Ground-state bootstrap of a Fermi–Pasta–Ulam–Tsingou chain with fixed ends

On the whole of ℝ³, with ħ = 1, H = ½(p_x² + p_y² + p_z²) + V and
  V = 0.5[x² + (y − x)² + (z − y)² + z²] + 0.5[x³ + (y − x)³ + (z − y)³ − z³] + [x⁴ + (y − x)⁴ + (z − y)⁴ + z⁴] − y².
Bound the ground energy E₀ on both sides.

Bounds, including derived ones, are rounded outwards (lower ones down, upper ones up). Widths, growth factors and percentages come from the printed numbers, and keep two significant digits.

Expanded, V = 2x⁴ − 4x³y + 6x²y² − 4xy³ + 2y⁴ − 4y³z + 6y²z² − 4yz³ + 2z⁴ + 1.5x²y − 1.5xy² + 1.5y²z − 1.5yz² + x² − xy − yz + z². The ground state is invariant under (x, y, z) → (−z, −y, −x). The partial derivatives of V are
  V_x = 8x³ − 12x²y + 12xy² − 4y³ + 3xy − 1.5y² + 2x − y
  V_y = −4x³ + 12x²y − 12xy² + 8y³ − 12y²z + 12yz² − 4z³ + 1.5x² − 3xy + 3yz − 1.5z² − x − z
  V_z = −4y³ + 12y²z − 12yz² + 8z³ + 1.5y² − 3yz − y + 2z
Stationarity, ⟨[H, O]⟩ = 0, gives
  O = xp_x: ⟨p_x²⟩ = 8⟨x⁴⟩ − 12⟨x³y⟩ + 12⟨x²y²⟩ − 4⟨xy³⟩ + 3⟨x²y⟩ − 1.5⟨xy²⟩ + 2⟨x²⟩ − ⟨xy⟩
  O = yp_y: ⟨p_y²⟩ = −4⟨x³y⟩ + 12⟨x²y²⟩ − 12⟨xy³⟩ + 8⟨y⁴⟩ − 12⟨y³z⟩ + 12⟨y²z²⟩ − 4⟨yz³⟩ + 1.5⟨x²y⟩ − 3⟨xy²⟩ + 3⟨y²z⟩ − 1.5⟨yz²⟩ − ⟨xy⟩ − ⟨yz⟩
  O = p_x: 8⟨x³⟩ − 12⟨x²y⟩ + 12⟨xy²⟩ − 4⟨y³⟩ + 3⟨xy⟩ − 1.5⟨y²⟩ + 2⟨x⟩ − ⟨y⟩ = 0
  O = xp_y − yp_x: −4⟨x⁴⟩ + 4⟨x³y⟩ − 4⟨xy³⟩ − 12⟨xy²z⟩ + 12⟨xyz²⟩ − 4⟨xz³⟩ + 4⟨y⁴⟩ + 1.5⟨x³⟩ − 3⟨x²y⟩ − 3⟨xy²⟩ + 3⟨xyz⟩ − 1.5⟨xz²⟩ + 1.5⟨y³⟩ − ⟨x²⟩ − 2⟨xy⟩ − ⟨xz⟩ + ⟨y²⟩ = 0
  O = yp_z − zp_y: 4⟨x³z⟩ − 12⟨x²yz⟩ + 12⟨xy²z⟩ − 4⟨y⁴⟩ + 4⟨y³z⟩ − 4⟨yz³⟩ + 4⟨z⁴⟩ − 1.5⟨x²z⟩ + 3⟨xyz⟩ + 1.5⟨y³⟩ − 3⟨y²z⟩ − 3⟨yz²⟩ + 1.5⟨z³⟩ + ⟨xz⟩ − ⟨y²⟩ + 2⟨yz⟩ + ⟨z²⟩ = 0
So E₀ = ⟨ε⟩, with ε = 6x⁴ − 12x³y + 18x²y² − 12xy³ + 6y⁴ − 12y³z + 18y²z² − 12yz³ + 6z⁴ + 3.75x²y − 3.75xy² + 3.75y²z − 3.75yz² + 2x² − 2xy − 2yz + 2z².

Every state has ⟨O†O⟩ ≥ 0, and the ground state also has ⟨O†[H, O]⟩ ≥ 0, as O cannot lower its energy. For O = ∂_x + W, with a polynomial W, these are ⟨P⟩ ≥ 0 and ⟨N⟩ ≥ 0, where
  P = xV_x + W² − W_x, N = ½V_xx − 2WV_x + 0.5|∇W|², and likewise in the other variables.

From below:
  O = ∂_x + 2.1x − 0.8y − 0.2z + 0.1x² + 0.4xy + 0.1xz − 0.2y²: P₁ = 8.01x⁴ − 11.92x³y + 0.02x³z + 12.12x²y² + 0.08x²yz + 0.01x²z² − 4.16xy³ − 0.04xy²z + 0.04y⁴ + 0.42x³ + 4.52x²y + 0.38x²z − 2.98xy² − 0.32xyz − 0.04xz² + 0.32y³ + 0.08y²z + 6.41x² − 4.36xy − 0.84xz + 0.64y² + 0.32yz + 0.04z² − 0.2x − 0.4y − 0.1z − 2.1
  O = ∂_y − 0.8x + 1.5y − 0.8z + 0.2x² − 0.3xy + 0.3yz − 0.2z²: P₂ = 0.04x⁴ − 4.12x³y + 12.09x²y² + 0.12x²yz − 0.08x²z² − 12xy³ − 0.18xy²z + 0.12xyz² + 8y⁴ − 12y³z + 12.09y²z² − 4.12yz³ + 0.04z⁴ − 0.32x³ + 2.58x²y − 0.32x²z − 3.9xy² + 0.32xz² + 3.9y²z − 2.58yz² + 0.32z³ + 0.64x² − 3.4xy + 1.28xz + 2.25y² − 3.4yz + 0.64z² + 0.3x − 0.3z − 1.5
  O = ∂_z − 0.2x − 0.8y + 2.1z − 0.1xz + 0.2y² − 0.4yz − 0.1z²: P₃ = 0.01x²z² − 0.04xy²z + 0.08xyz² + 0.02xz³ + 0.04y⁴ − 4.16y³z + 12.12y²z² − 11.92yz³ + 8.01z⁴ + 0.04x²z − 0.08xy² + 0.32xyz − 0.38xz² − 0.32y³ + 2.98y²z − 4.52yz² − 0.42z³ + 0.04x² + 0.32xy − 0.84xz + 0.64y² − 4.36yz + 6.41z² + 0.1x + 0.4y + 0.2z − 2.1
  ε − 0.5P₁ − 0.5P₂ − 0.5P₃ = 1.975x⁴ − 3.98x³y − 0.01x³z + 5.895x²y² − 0.1x²yz + 0.03x²z² − 3.92xy³ + 0.13xy²z − 0.1xyz² − 0.01xz³ + 1.96y⁴ − 3.92y³z + 5.895y²z² − 3.98yz³ + 1.975z⁴ − 0.05x³ + 0.2x²y − 0.05x²z − 0.27xy² + 0.05xz² + 0.27y²z − 0.2yz² + 0.05z³ − 1.545x² + 1.72xy + 0.2xz − 1.765y² + 1.72yz − 1.545z² − 0.1x + 0.1z + 2.85
This is 2.02 plus a sum of squares, whose exact Gram matrix has size 9.
Hence E₀ ≥ 2.02.

From above:
  O = ∂_x + 4.1x − 0.2y − 0.1z: N₄ = −65.6x⁴ + 101.6x³y + 1.6x³z − 103.2x²y² − 2.4x²yz + 37.6xy³ + 2.4xy²z − 1.6y⁴ − 0.8y³z − 24.6x²y + 13.5xy² + 0.6xyz − 0.6y³ − 0.3y²z − 4.4x² − 3xy + 0.4xz + 5.6y² − 0.2yz + 1.5y + 9.43
  O = ∂_y − 0.2x + 4y − 0.2z: N₅ = −1.6x⁴ + 36.8x³y − 1.6x³z − 100.8x²y² + 4.8x²yz + 99.2xy³ − 9.6xy²z + 4.8xyz² − 1.6xz³ − 64y⁴ + 99.2y³z − 100.8y²z² + 36.8yz³ − 1.6z⁴ + 0.6x³ − 13.2x²y + 0.6x²z + 24xy² − 0.6xz² − 24y²z + 13.2yz² − 0.6z³ + 5.6x² − 4xy − 0.8xz + 12y² − 4yz + 5.6z² − 1.5x + 1.5z + 8.04
  O = ∂_z − 0.1x − 0.2y + 4.1z: N₆ = −0.8xy³ + 2.4xy²z − 2.4xyz² + 1.6xz³ − 1.6y⁴ + 37.6y³z − 103.2y²z² + 101.6yz³ − 65.6z⁴ + 0.3xy² − 0.6xyz + 0.6y³ − 13.5y²z + 24.6yz² − 0.2xy + 0.4xz + 5.6y² − 3yz − 4.4z² − 1.5y + 9.43
  −ε − 0.12N₄ − 0.12N₅ − 0.12N₆ − 0.02V_x + 0.02V_z = 2.064x⁴ − 4.608x³y + 6.48x²y² − 0.288x²yz − 4.32xy³ + 0.576xy²z − 0.288xyz² + 2.064y⁴ − 4.32y³z + 6.48y²z² − 4.608yz³ + 2.064z⁴ − 0.232x³ + 1.026x²y − 0.072x²z − 1.026xy² + 0.072xz² + 1.026y²z − 1.026yz² + 0.232z³ − 2.144x² + 2.804xy − 2.724y² + 2.804yz − 2.144z² + 0.14x − 0.14z − 3.228
This is −4.8 plus a sum of squares, whose exact Gram matrix has size 9.
Hence E₀ ≤ 4.8.

Give weight 1 to x, y and z and weight 2 to each momentum. Both conditions, for all O up to a total weight, and stationarity, for products of two such O, form a semidefinite program in the moments. Its least and greatest ⟨H⟩ bound E₀, and its duals are checked exactly. The width between the bounds is relative to the zero-point energy, E₀ − min V ≈ 3.24.

constraints | free moments | lower | upper | width | seconds
⟨V⟩ with position moments only | 18 | −0.2501 | none | — | 0.02
weight 2, without ⟨O†[H, O]⟩ ≥ 0 | 16 | 2.24 | none | — | 0.02
weight 2 (13 operators) | 24 | 2.24 | 4.21 | 0.61 | 0.04
weight 3 (32 operators) | 68 | 2.9843 | 3.056 | 0.022 | 0.3
weight 4 (71 operators) | 135 | 2.990922 | 2.99178 | 2.6×10⁻⁴ | 4
weight 5 (140 operators) | 274 | 2.99097205 | 2.9909742 | 6.6×10⁻⁷ | 52

Trial states give E₀ ≤ 3.39 (Hartree product) and E₀ ≤ 2.99097229 (24 oscillator states a variable). The bootstrap's upper bound passes the first at weight 3.

With constraints left out at weight 3, each bound's distance from the opposite end of the best interval, [2.99097205, 2.99097229], grows by the factor in brackets:

restriction | lower | upper
no O above weight 2 mixes three variables | 2.9837 (×1.1) | 3.057 (×1.0)
⟨O†O⟩ only without momenta | 1.09 (×280) | 3.86 (×13)
⟨O†O⟩ only to weight 2 | 2.24 (×110) | 4.20 (×19)
no O of weight 3 acts on x or z | 2.42 (×86) | 4.01 (×16)
no O of weight 3 acts on y | 2.63 (×54) | 3.43 (×6.8)

The same constraints bound other means. The further columns are uncertified.

mean of | certified at weight 3 | a loose optimum at weight 2, without ⟨O†[H, O]⟩ ≥ 0 | Hartree product state
x | [0.007, 0.021] | 0.013 | 0.033
x² | [0.226, 0.239] | 0.34 | 0.18
y² | [0.304, 0.343] | 0.59 | 0.18
xy | [0.111, 0.131] | 0.24 | 0 within 10⁻⁴
xz | [0.048, 0.062] | 0.12 | −0.0011
x⁴ | [0.149, 0.161] | 0.12 | 0.088
p_x² | [1.345, 1.377] | 1.06 | 1.43

O = 0.68x + y + 0.68z − 0.04x² + 0.04z² − 0.06x³ − 0.06z³ has zero mean, ⟨O[H, O]⟩ ≤ 0.9122 and ⟨O²⟩ ≥ 0.8185, so E₁ − E₀ ≤ 1.115 (diagonalization gives 1.049). The variance of y is at least 0.304, so the dipole sum rule makes its polarizability at least 4 × 0.304² ≥ 0.369. A Gaussian with variances 0.17, 0.17 and 0.17, centred at (0.03, 0, −0.03), gives E₀ ≤ 3.405, above the best upper bound by 13% of the zero-point energy.